Three proposed lower bounds for three attracting masses, 5, 7 and 9

In the 3D continuum (ħ = 1), three particles with masses 5, 7 and 9 have
H = p₁²/10 + p₂²/14 + p₃²/18 − 2/r₁₂ − 3/r₁₃ − 1/r₂₃.
E is the bottom of the spectrum at zero total momentum.
Test these claims.
(a) The local energy of exp(−35r₁₂/6 − 135r₁₃/14 − 63r₂₃/16) is −14963/672 − (45/4)·cos θ₁ − (105/32)·cos θ₂ − (135/32)·cos θ₃, with θᵢ the angle at i. A triangle's cosines sum to at most 3/2, at 60°, so E ≥ −14963/672 − (45/4 + 105/32 + 135/32)/2.
(b) With reduced masses 35/12, 45/14 and 63/16, no pair can lie below its own ground state, so E ≥ −35/6 − 405/28 − 63/32.
(c) Pair 13 has at least −405/28, and particle 2, with reduced mass 14/3, is bound best when the pair is one point, so E ≥ −405/28 − (14/3)·3²/2.

Final and intermediate bounds are rounded outwards (lower ones down, upper ones up) unless marked otherwise, with their coefficients rounded in the safe direction. Gaps come from the printed bounds.

1. A trial state. Any state's mean energy bounds E from above. Put r₁₂ = x + y, r₁₃ = x + z, r₂₃ = y + z, with volume r₁₂r₁₃r₂₃ dx dy dz. For the weight exp(−αx − βy − γz), let Π = αβγ. In units of 1/Π³, the overlap (the integral of 1) is 2(α + β + γ)(αβ + αγ + βγ) − 4Π, and the integral of 1/r₁₂ is 2α²β² + (α + β + γ)Π. By parts, ψ = e^(−F) has ⟨p²⟩ = ⟨∇²F⟩/2. Take ψ = exp(−r₁₂ − 3r₁₃/2 − r₂₃).
ψ² has (α, β, γ) = (5, 4, 5), Π = 100 and overlap 2·14·65 − 4·100 = 1420. 1/r₁₂ gives 2·20² + 1400 = 2200, 1/r₁₃ gives 2·25² + 1400 = 2650 and 1/r₂₃ gives 2·20² + 1400 = 2200.
Then p₁² gives 2200 + (3/2)·2650 = 6175, p₂² gives 2200 + 2200 = 4400 and p₃² gives (3/2)·2650 + 2200 = 6175. The kinetic energy is 0.1·6175 + (1/14)·4400 + (1/18)·6175 = 80315/63 and the net attraction is 2·2200 + 3·2650 + 2200 = 14550.
Multiplying the exponents by λ gives ⟨H⟩ ≤ 0.89778λ² − 10.246λ. At λ ≈ 5.706, E ≤ −10.246²/(4·0.89778) ≤ −29.23.

2. A bound that holds. Each of these momenta is conjugate to its pair's separation, and is squared using p₁ + p₂ + p₃ = 0:
k₁₂ = 3p₁/8 − 5p₂/8, k₁₂² = 3p₁²/8 + 5p₂²/8 − 15p₃²/64
k₁₃ = 0.53p₁ − 0.47p₃, k₁₃² = 0.53p₁² − 0.2491p₂² + 0.47p₃²
k₂₃ = 2p₂/3 − p₃/3, k₂₃² = −2p₁²/9 + 2p₂²/3 + p₃²/3
The kinetic energy is at least 0.109k₁₂² + 0.134k₁₃² + 0.0543k₂₃², term by term:
p₁²: (3/8)·0.109 + 0.53·0.134 − (2/9)·0.0543 ≤ 0.1
p₂²: (5/8)·0.109 − 0.2491·0.134 + (2/3)·0.0543 ≤ 1/14
p₃²: −(15/64)·0.109 + 0.47·0.134 + (1/3)·0.0543 ≤ 1/18
As ak² − g/r ≥ −g²/(4a), E ≥ −(4/0.109 + 9/0.134 + 1/0.0543)/4 ≥ −30.57.

3. The claims.
(a) comes to −31.64 (rounded up). That's true, as E ≥ −30.57, but the argument fails. With unequal weights the equilateral triangle isn't the worst: the cosine terms reach ((45/4)·(135/32)/(105/32) + (45/4)·(105/32)/(135/32) + (135/32)·(105/32)/(45/4))/2 ≈ 12.22, not 9.375.
(b) comes to −22.27 (rounded down), and is false: the trial state lies at least 6.96 below it. At zero total momentum the pairs' kinetic energies add up to the total only with the weights (mᵢ + mⱼ)/21, which are 4/7, 2/3 and 16/21.
(c) comes to −35.47 (rounded down), and is sound. In Jacobi coordinates the kinetic energy has no cross term, and at fixed r₁₃ the outer part can be shared as 2 : 1 between two atoms.

Result: −30.57 ≤ E ≤ −29.23. Relative to the trial state's total binding, 29.23, the gaps are 4.6% (shared kinetic energy) and 21.3% (claim (c)).